A moment bootstrap for the extended Hubbard model on the sawtooth chain at n = 2/3

Spin-½ electrons move on an infinite one-dimensional lattice with sites A and B in each cell. Each cell's bonds, with the far end's cell offset in brackets, are of two types:
  α (base): A–A(1)
  β (teeth): A–B, B–A(1)
Coordination numbers are 4 for A, and 2 for B.

  H = Σ_bonds [−t T_ij + V n_i n_j] + Σ_sites U d_i,

with T_ij = Σ_σ (c†_iσ c_jσ + h.c.), n_i = n_i↑ + n_i↓ and d_i = n_i↑ n_i↓. Here t = 1, V = 1 and U = 10. There are n = 2/3 electrons per site, or 4/3 per cell, and e is the ground-state energy per site. Which families of operators raise the lower bound on e most?

Bounds on e are rounded outwards (lower ones down, upper ones up). Gaps and percentages come from the rounded bounds.

For any operators O_a, the matrix ⟨O_a† O_b⟩ is positive semidefinite. The expectation values (moments) of a ground state averaged over the symmetries of H obey this. So the least energy of all symmetric moments that do, and that have the given density, is a lower bound, which a sum of squares certifies. Sites are named by position, so B1 is site B of cell 1. The equations of motion
  [c↑(A1), H] = −[c↑(A0) + c↑(B0) + c↑(B1) + c↑(A2)] + 10 n↓(A1) c↑(A1) + [n(A0) + n(B0) + n(B1) + n(A2)] c↑(A1),
  [c↑(B0), H] = −[c↑(A0) + c↑(A1)] + 10 n↓(B0) c↑(B0) + [n(A0) + n(A1)] c↑(B0)
suggest which O to try.

Positive density matrices on single bonds, kept throughout, give e ≥ −1.1148. At that optimum the amplitudes g = ⟨c†_i↑ c_j↑⟩ around site A have Σg² = 2 × 0.30441² + 2 × 0.29682² ≈ 0.362, above Pauli's limit ⟨n↑⟩(1 − ⟨n↑⟩) = 0.308 × 0.692 ≈ 0.213. Operators are taken from windows: those of radius 0 to 5, counted in bonds, around the site B0 hold 1, 3, 7, 11, 15 and 19 sites. Taking as O every c_i and c†_i in the largest window gives −0.8771. That optimum has Σg² = 2 × 0.187² + 2 × 0.242² ≈ 0.187. The site is empty, spin up, spin down or doubly occupied with probabilities 0.465, 0.261, 0.261 and 0.013, for which Cauchy–Schwarz allows 0.261(√0.465 + √0.013)² ≈ 0.165, so no state has these moments. Adding b_iσ = (2n_i,−σ − 1)c_iσ gives −0.7286. With windows of radius 0, 1, 2, 3 and 5 this bound is −1.1148, −1.0712, −0.7419, −0.7300 and −0.7286.

Upper bounds come from trial states. Uncorrelated sites, filled at random so as to minimize just the on-site terms, have energy 2/3. A Hartree–Fock state in a tripled cell (local spins up to 0.43, a net spin of 0.16 per site, densities that differ by up to 0.24 on equivalent sites) gives e ≤ −0.2503. Matrix-product states of bond dimension 16, 40 and 100 give e ≤ −0.4155, −0.4202 and −0.4211. A gap is the distance from a lower bound to −0.4211, relative to the energy 2/3 + 0.4211 ≈ 1.0878 gained over the uncorrelated sites.

Each round now tries every remaining family and keeps the best. One-site operators fill the window of radius 2, and the others that of radius 1, which has 3 bonds. Here a pair i, j is a bond; a triple i, j, k is any three connected sites; ñ_i = n_i − 1; S is the spin. Adjoints and all spin components are included. The 3-site ρ is the density matrix of the sites A0 B0 A1, B0 A1 B1, A0 A1 B1 and A0 A1 A2. A ground state also has ⟨[H, O]⟩ = 0, which is tried for number-conserving O of low degree whose equation needs no new moments. Each entry is the rise of the rounded lower bound, in percent of the distance 0.3075 from −0.7286 to the upper bound, and 0 stands for anything under 0.05.
family | new moments at first | round 1 | round 2 | round 3 | round 4 | round 5 | round 6
{n_i, n_i², S_i, c†_i c_j} | 52 | 30.5 | 9.1 | 0.9 | 1.1 | 1.2 | 0.2
{c_i c_i, c_i c_j} | 18 | 2.7 | 0.3 | 0 | 0 | 0 | 0
ñ_i c_j | 103 | 42.1 | 13.8 | 2.7 | 2.9 | 2.8 | kept
S_i c_j | 104 | 23.6 | 7.9 | 3.4 | 3.1 | kept | kept
c†_i c_j c_j | 106 | 5.1 | 3.8 | 1.6 | 1.6 | 1.5 | 1.0
ñ_i ñ_j | 2 | 0 | 0 | 0 | 0 | 0 | 0
{c†_i b_j, b†_i b_j} | 26 | 0.9 | 0 | 0 | 0 | 0 | 0
S_i b_j | 104 | 13.1 | 6.8 | 3.7 | kept | kept | kept
ñ_i b_j | 103 | 43.4 | 14.0 | kept | kept | kept | kept
c†_i c_j c_k | 109 | 0.5 | 2.3 | 1.8 | 0.8 | 0.3 | 0.6
3-site ρ | 210 | 48.2 | kept | kept | kept | kept | kept
⟨[H, O]⟩ = 0 | 0 | no equations | 1.0 | 0.5 | 0.5 | 0.5 | 0.3
Once 3-site ρ is in, the gain from c†_i c_j c_k grows from 0.5% to 2.3%. Once 3-site ρ is in, the gain from ⟨[H, O]⟩ = 0 grows from 0% to 1.0%. Most of what ñ_i b_j offered in round 1 is also supplied by 3-site ρ. Most of what ñ_i c_j offered in round 1 is also supplied by 3-site ρ.

In the ladder each row adds to those above it. The last columns are some uncertified means at one optimum. Sums and limits use their unrounded values.
added | moments | largest matrix | seconds for this solve alone | lower bound | gap | d_i on A | T_ij on α | n_i n_j on α | T_ij on β | n_i n_j on β | Σg² | its Cauchy–Schwarz limit
bonds only | 22 | 4 | <0.1 | −1.1148 | 64% | 0.044 | 1.218 | 0.143 | 1.187 | 0.264 | 0.362 | 0.197
c_i | 46 | 19 | <0.1 | −0.8771 | 42% | 0.013 | 0.748 | 0.069 | 0.968 | 0.309 | 0.187 | 0.165
b_i | 102 | 38 | <0.1 | −0.7286 | 28% | 0.011 | 0.644 | 0.022 | 0.854 | 0.307 | 0.143 | 0.161
3-site ρ | 312 | 38 | 0.3 | −0.5805 | 15% | 0.019 | 0.681 | 0.200 | 0.834 | 0.332 | 0.145 | 0.174
ñ_i b_j | 392 | 44 | 0.2 | −0.5374 | 11% | 0.019 | 0.665 | 0.211 | 0.817 | 0.340 | 0.139 | 0.173
S_i b_j | 472 | 50 | 0.3 | −0.5261 | 9.7% | 0.019 | 0.667 | 0.210 | 0.809 | 0.338 | 0.137 | 0.174
S_i c_j | 552 | 56 | 0.5 | −0.5166 | 8.8% | 0.019 | 0.656 | 0.206 | 0.803 | 0.339 | 0.134 | 0.173
ñ_i c_j | 632 | 62 | 0.8 | −0.5079 | 8.0% | 0.017 | 0.648 | 0.206 | 0.796 | 0.346 | 0.132 | 0.171
c†_i c_j c_j | 712 | 68 | 0.9 | −0.5048 | 7.7% | 0.017 | 0.642 | 0.209 | 0.797 | 0.345 | 0.131 | 0.171
all the others at once | 854 | 74 | 2 | −0.4984 | 7.1% | 0.019 | 0.644 | 0.202 | 0.791 | 0.346 | 0.130 | 0.173

From the bound −0.5048 after round 6, leaving out c_i costs 0.1565; b_i costs 0.0479; 3-site ρ costs 0.0147; S_i c_j costs 0.0089; ñ_i c_j costs 0.0072; S_i b_j costs 0.0060; ñ_i b_j costs 0.0034; c†_i c_j c_j costs 0.0031.

The gap 0.0773 of the best bound splits among the terms of H by the difference of their uncertified means:
term | coefficient per site | mean in the bound | in the best trial state | part of the gap
d_i on A | 5 | 0.0188 | 0.0190 | 0.001
d_i on B | 5 | 0.015 | 0.016 | 0.005
T_ij on α bonds | −0.5 | 0.644 | 0.606 | 0.019
n_i n_j on α bonds | 0.5 | 0.202 | 0.234 | 0.016
T_ij on β bonds | −1 | 0.791 | 0.768 | 0.023
n_i n_j on β bonds | 1 | 0.346 | 0.359 | 0.013

Result: −0.4984 ≤ e ≤ −0.4211, a gap of 7.1%. The best mean-field energy found, −0.2503, is too high by 0.1708 to 0.2481.